Temple's bound for an electron and 5 charges in a centred square

Centre 1 (charge 2) is at (0,0,0); centres 2–5 (charge −0.25) are at height z = 0, 4 from the z axis, at azimuths 0°, 90°, 180° and 270°. They are held fixed. An electron in ℝ³, at distances r₁, …, r₅ from them, has H = −½Δ − 2/r₁ + 0.25/r₂ + 0.25/r₃ + 0.25/r₄ + 0.25/r₅ in atomic units. We enclose its ground energy E from a trial function's mean ⟨H⟩ and variance σ².

Bounds are rounded outwards (lower ones down, upper ones up), and gaps come from the printed numbers. Each basis's ⟨H⟩ and Eckart's numerator are rounded up, and ρ and Eckart's denominator down.

The point group D₄h makes the sites within {2–5} equivalent. The distances, which the sums use unrounded, are
site | to 1 | to 2 | to 3 | to 4 | to 5 | others' charge/distance, summed | ⟨H⟩ in its 1s orbital
1 | 0 | 4 | 4 | 4 | 4 | −0.250 | −1.75
2 | 4 | 0 | 5.66 | 8 | 5.66 | 0.380 | –

The ground state has no node, so the group leaves it unchanged, and all trial functions below are invariant too. If ρ is at most the next level of that symmetry, then ⟨(H−E)(H−ρ)⟩ ≥ 0, so E ≥ ⟨H⟩ − σ²/(ρ − ⟨H⟩) once ⟨H⟩ < ρ. Birman–Schwinger with N Sturmian shells on each of the 5 sites and a bounded tail certifies these floors under the first three such levels:
N | lowest | second | third | time
2 | −2.00 | −0.385 | −0.223 | 20 ms
4 | −1.98 | −0.303 | −0.108 | 40 ms
6 | −1.87 | −0.297 | −0.0905 | 40 ms
8 | −1.82 | −0.291 | −0.0899 | 60 ms
12 | −1.78 | −0.280 | −0.0889 | 0.3 s
17 | −1.764 | −0.2722 | −0.08748 | 2.3 s
So take ρ = −0.273.

As a first trial function u, add up
2e^(−0.3r₁²) + 10e^(−1.5r₁²) + 9e^(−10r₁²).
With T = −½Δ and V = T − H, normalized u has ⟨T⟩ = 1.81, ⟨V⟩ = 3.53, ‖Tu‖² = 12.53, 2⟨Tu,Vu⟩ = 31.56 and ⟨V²⟩ = 25.63. So ⟨H⟩ is in [−1.73, −1.72] and σ² = ‖Hu‖² − ⟨H⟩² ≈ 12.53 − 31.56 + 25.63 − 2.96, from unrounded integrals, is at most 3.65, which gives E ≥ −1.73 − 3.65/1.447 ≥ −4.26.

Now give each site Gaussians with exponents 0.08×2.5ʲ, j = 0–31 for s, 1–10 for p, 1–6 for d and 2–4 for f, and keep their combinations of that symmetry; the interval integrals take 4.3 s. Temple uses the Ritz vector, and Lehmann's bound is Temple's maximized over the basis, which grows in j or in angular momentum, whichever gives the smaller σ². The split is the percentage of σ² within 0.06 of a site, from 0.06 to 0.6, and beyond 0.6 (uncertified).
basis | size | ⟨H⟩ | σ² ≤ | split | Temple | Lehmann | its gap/(−E)
s, j≤3 | 8 | −1.535 | 3.83 | 36/55/9 | −4.57 | −1.88 | 20%
s, j≤6 | 14 | −1.743 | 3.11 | 86/14/<1 | −3.86 | −1.87 | 7.3%
s, j≤10 | 22 | −1.7499 | 0.635 | 99/1/<1 | −2.180 | −1.846 | 5.5%
s, j≤15 | 32 | −1.7499 | 0.0667 | 100/<1/<1 | −1.796 | −1.783 | 1.9%
s, j≤20 | 42 | −1.74999 | 0.00685 | 99/<1/1 | −1.7547 | −1.7544 | 0.25%
s, j≤25 | 52 | −1.749997 | 0.000753 | 91/1/8 | −1.75051 | −1.75050 | 0.029%
s, j≤31 | 64 | −1.7499979 | 0.000113 | 41/7/52 | −1.750075 | −1.750069 | 0.0041%
sp, j≤31 | 74 | −1.7499995 | 0.000114 | 42/8/50 | −1.750077 | −1.750069 | 0.0040%
spd, j≤31 | 92 | −1.7500044 | 9.55×10⁻⁵ | 49/7/44 | −1.750070 | −1.750064 | 0.0034%
spdf, j≤31 | 98 | −1.7500044 | 9.55×10⁻⁵ | 49/7/44 | −1.750070 | −1.750064 | 0.0034%
In the last row Temple's bound is 9.55×10⁻⁵/1.48 ≈ 6.5×10⁻⁵ under ⟨H⟩, and beats the Sturmian floor −1.764.

Raising the top exponent from 74506 to 7.3×10⁶ divides σ² by 9.7 and lifts Temple's bound by 0.041, while the unrounded ⟨H⟩ moves by 3×10⁻⁸. A missing cusp costs variance in proportion to (charge × ψ)² at the site. The best ψ has |ψ| = 1.6 at {1} and |ψ| = 0.00042 at {2–5}, which, counting every site, predicts shares of 100% and <1%; within 0.06 of the sites, the row s, j≤15 has 100% and <1%. In the row s, j≤3, Lehmann's vector cuts Temple's error, measured from −1.7500044, 22-fold although only 13% of it is the wanted state; 86% is the last row's second Ritz state, at −0.261.

Leaving out some of the 98 functions moves the two unrounded bounds as follows:
left out | ⟨H⟩ rises by | Lehmann falls by
j>10 | 3.2×10⁻⁵ | 0.087
exponents up to 0.2 | 0.00072 | 0.00014
p | 9.1×10⁻⁸ | 3.1×10⁻⁷
d | 4.4×10⁻⁶ | 4.6×10⁻⁶
f | 2.1×10⁻⁸ | 1.2×10⁻⁷
those on {1} | 1.2 | 0.51
those on {2–5} | 5.7×10⁻⁷ | 1.5×10⁻⁶

With ρ = −0.385 from N = 2, Temple's last gap would be 7.0×10⁻⁵ in place of 6.5×10⁻⁵. Lehmann's method with two levels under ρ = −0.0875 gives E ≥ −1.750057. Its floor for the second level of this symmetry, with the second Ritz value, puts that level in [−0.2636, −0.2609], which is [1.4864, 1.4892] above E. By Eckart's inequality, at most (⟨H⟩ − E)/(ρ − E) ≤ 5.3×10⁻⁵/1.47 ≤ 3.7×10⁻⁵ of the last Ritz vector's squared norm lies outside the true state. Altogether −1.750057 ≤ E ≤ −1.7500044.